Exactly solvable pieces for the SU(3) Heisenberg model on the rhombus-decorated simple cubic lattice

SU(3) spins, each with three colours, sit on the infinite simple cubic lattice with every bond replaced by two paths of two bonds. Its 3D cell has seven sites (A, B1 to B6), and B1(0,1,0) is B1 shifted by (0,1,0) cells. Each cell's twelve bonds are equivalent, with J = 1: A–B1, A–B1(0,1,0), A–B2, A–B2(0,0,−1), A–B3, A–B3(−1,0,0), A–B4, A–B4(0,−1,0), A–B5, A–B5(0,0,1), A–B6, A–B6(1,0,0).
H = Σ J Pᵢⱼ counts each bond once, and Pᵢⱼ swaps two sites' colours. Bound the ground-state energy per site, e.

Decimal bounds are rounded outwards (lower ones down, upper ones up). Gaps and percentages come from the printed numbers.

Let p be the mean of ⟨P⟩ over the bonds. There are 12/7 bonds per site, so e = (12/7)p. An operator inequality on a small piece, averaged over its symmetry copies, constrains p in any state. Minimizing e under such constraints gives a lower bound. A piece's sites are numbered as listed. The sum C of all swaps within a set equals Σ (column − row) over the boxes of its Young diagram, which has at most three rows, and subsets' diagrams combine by the Littlewood–Richardson rule. Diagrams are given by row lengths, in the order of the C terms.

Single bonds allow −1 ≤ p ≤ 1, so e ≥ −12/7, with the optimum p = −1.

Stars.
(a) On the twelve-arm star {A, B1, B2, B3, B4, B5, B6, B1(0,1,0), B2(0,0,−1), B3(−1,0,0), B4(0,−1,0), B5(0,0,1), B6(1,0,0)}, P₁₂+P₁₃+P₁₄+P₁₅+P₁₆+P₁₇+P₁₈+P₁₉+P₁,₁₀+P₁,₁₁+P₁,₁₂+P₁,₁₃ = C(1…13) − C(2…13) has minimum −2, at [6,6,1] [6,6] (C = 22, 24), [7,5,1] [7,5] (C = 24, 26), [8,4,1] [8,4] (C = 28, 30) and others, and next −1. Its twelve bonds give 12p ≥ −2, which the last optimum's −12 violates.
By (a), e = (1/7)(12p) ≥ −2/7, now at p = −1/6.

Complete multipartite pieces.
(b) On the square {A, A(1,0,0), B3, B6(1,0,0)} (opposite corners first), P₁₃+P₁₄+P₂₃+P₂₄ = C(1…4) − C(3,4) − C(1,2) has minimum −2, at [2,1,1] [2] [1,1] (C = −2, 1, −1) and [2,2] [2] [2] (C = 0, 1, 1), up to swapping like groups of sites, and next 0, for example at [2,1,1] [1,1] [1,1] (C = −2, −1, −1). Its four bonds give 4p ≥ −2, which the last optimum's −2/3 satisfies.
They gain nothing, as p = −1/6 still satisfies the one inequality kept for these pieces.

Trial states give upper bounds.
A group of n sites, antisymmetrized in n colours, has P = −1 inside. Between groups of n and m sites with s colours in common, ⟨P⟩ = s/(nm).
Colour {A, B5} with 1,2, {B1} with 3, {B2} with 3, {B3} with 3, {B4} with 3 and {B6} with 3, and repeat in every cell. Then p = (−1 + 10 × 0 + 1/2)/12 = −1/24, so e ≤ −1/14 < −0.0714.
Random colours have e = 4/7, and the trial state gains 9/14 on that.

Each row keeps the pieces above it, except in the last column. Gaps run from the exact fractions above to the −1/14 of the trial state, relative to that gain.
pieces added | inequalities kept for these pieces (the strongest for each left side) | e ≥ | gap | e ≥ from these and single bonds
single bonds | 2 | −1.7143 | 256% | −1.7143
stars | 1 | −0.2858 | 33% | −0.2858
complete multipartite pieces | 1 | −0.2858 | 33% | −0.8572
The last column also rests on:
  for complete multipartite pieces, e = (3/7)(4p) ≥ −6/7

So −0.2858 ≤ e ≤ −0.0714.

With unweighted pieces alone, the bound depends on the number of colours as follows:
colours | inequalities that decide | e ≥
2 | 12p ≥ −1 (twelve-arm star) | −1/7
3 | 12p ≥ −2 (twelve-arm star) | −2/7
4 | 12p ≥ −3 (twelve-arm star) | −3/7
5 | 12p ≥ −4 (twelve-arm star) | −4/7
6 | 12p ≥ −5 (twelve-arm star) | −5/7
8 | 12p ≥ −7 (twelve-arm star) | −1